Random isotopes in a harmonic zigzag chain: the zero-point energy

Atoms of mass 1 on the infinite zigzag chain (short bonds join i to i + 1, and long bonds i to i + 2) have one displacement x each. A site has 2 short bonds and 2 long bonds. A bond costs ½K(x_i − x_j)², with K = 2 (short) and 1 (long), and each site has a tether 4x². Independently, with probability 2/3, each atom has its mass multiplied by 1/2.
Bound the quantum ground-state energy per atom, e, with ħ = 1.

Bounds and ranges, including those in percent, are rounded outwards (lower ends down, upper ends up). Gaps and other percentages come from the printed bounds.

Let ξ = 1 or 2 be the factor on an atom's inverse mass, so that ξ_k = ⟨ξᵏ⟩ = 5/3, 3, 17/3, 11, 65/3. With D the force-constant matrix in mass-weighted coordinates, e = ½ tr √D per atom. This is 1.857374 to 1.857375 if every ξ = 1, and 2.626724 to 2.626725 if every ξ = 2. It is jointly concave in the ξ's and, as a trace norm, jointly convex in their square roots. By Jensen's inequality, the uniform crystal with ξ = 5/3 gives e ≤ 2.3979, and that with ξ = 1.628 ≤ ⟨√ξ⟩² gives e ≥ 2.3698. The latter is also the energy of two pure domains, up to rounding.

At most μ₀ = 1 mode per atom can have ω > 0. The moments μ_k = tr Dᵏ per atom are sums over closed walks on the atoms. Staying has the weight 14/m, and stepping along a bond −K/m. Using one atom j times brings a factor ξ_j:
μ₁ = 14ξ₁ = 70/3
μ₂ = 196ξ₂ + 10ξ₁² = 5542/9
μ₃ = 2744ξ₃ + 420ξ₁ξ₂ − 24ξ₁³ = 157844/9
μ₄ = 38416ξ₄ + 7840ξ₁ξ₃ + 3954ξ₂² − 1212ξ₁²ξ₂ + 32ξ₁⁴ = 42310622/81
μ₅ = 537824ξ₅ + 137200ξ₁ξ₄ + 139580ξ₂ξ₃ − 18900ξ₁²ξ₃ − 19260ξ₁ξ₂² + 1760ξ₁³ξ₂ − 40ξ₁⁵ ≈ 1.597858×10⁷

Now 2e sums ω over the modes, and μ_k sums ω²ᵏ. By Hölder's inequality, e ≤ ½√(μ₀μ₁) ≤ 2.4153 and e ≥ ½√(μ₁³/μ₂) ≥ 2.2710. Polynomials that are nonnegative for ω ≥ 0 and have no odd power beyond ω, summed over the modes, do better:
(ω − 4)²(ω − 6)²(ω² + 20ω + 124) = ω⁶ − 128ω⁴ + 9328ω² − 48000ω + 71424 ≥ 0, so 96000e ≤ 71424μ₀ + 9328μ₁ − 128μ₂ + μ₃, or e ≤ 2.3729.
ω(ω − 4)²(ω − 6)²(31ω³ + 620ω² + 4444ω + 12000) = 31ω⁸ − 3368ω⁶ + 137968ω⁴ − 3200256ω² + 6912000ω ≥ 0, so 13824000e ≥ 3200256μ₁ − 137968μ₂ + 3368μ₃ − 31μ₄, or e ≥ 2.3575.

Such polynomials with n double roots need the moments up to μ_2n, and the best roots are Gauss nodes. The moments are exact, from an expansion in the fluctuations of ξ with the listed number of terms.
n | μ_2n/μ_(2n−1) | terms | e ≥ | e ≤ | gap/upper bound | seconds from n − 1 to n
2 | 29.8 | 302 | 2.3635 | 2.3717 | 0.35% | 0.002
3 | 31.1 | 1362 | 2.36992 | 2.37057 | 0.027% | 0.004
4 | 31.7 | 5228 | 2.370449 | 2.370505 | 0.0024% | 0.008
5 | 32.1 | 18214 | 2.370495 | 2.370501 | 0.00025% | 0.02
In all, 2.370495 ≤ e ≤ 2.370501.

The random mixture lies 0.009% to 0.010% above two pure domains, so zero-point motion strictly favours demixing. At other probabilities, with n = 8:
probability | μ₁ | μ₂ | e ≥ | e ≤ | excess over domains
0.1 | 15.4 | 266.9 | 1.934399 | 1.934401 | 0.004% to 0.005%
0.25 | 17.5 | 358.625 | 2.049900 | 2.049901 | 0.009% to 0.010%
0.5 | 21 | 512.5 | 2.242302 | 2.242303 | 0.011% to 0.012%
0.75 | 24.5 | 667.625 | 2.434577 | 2.434578 | 0.007% to 0.008%
0.9 | 26.6 | 761.3 | 2.549881 | 2.549882 | 0.003% to 0.004%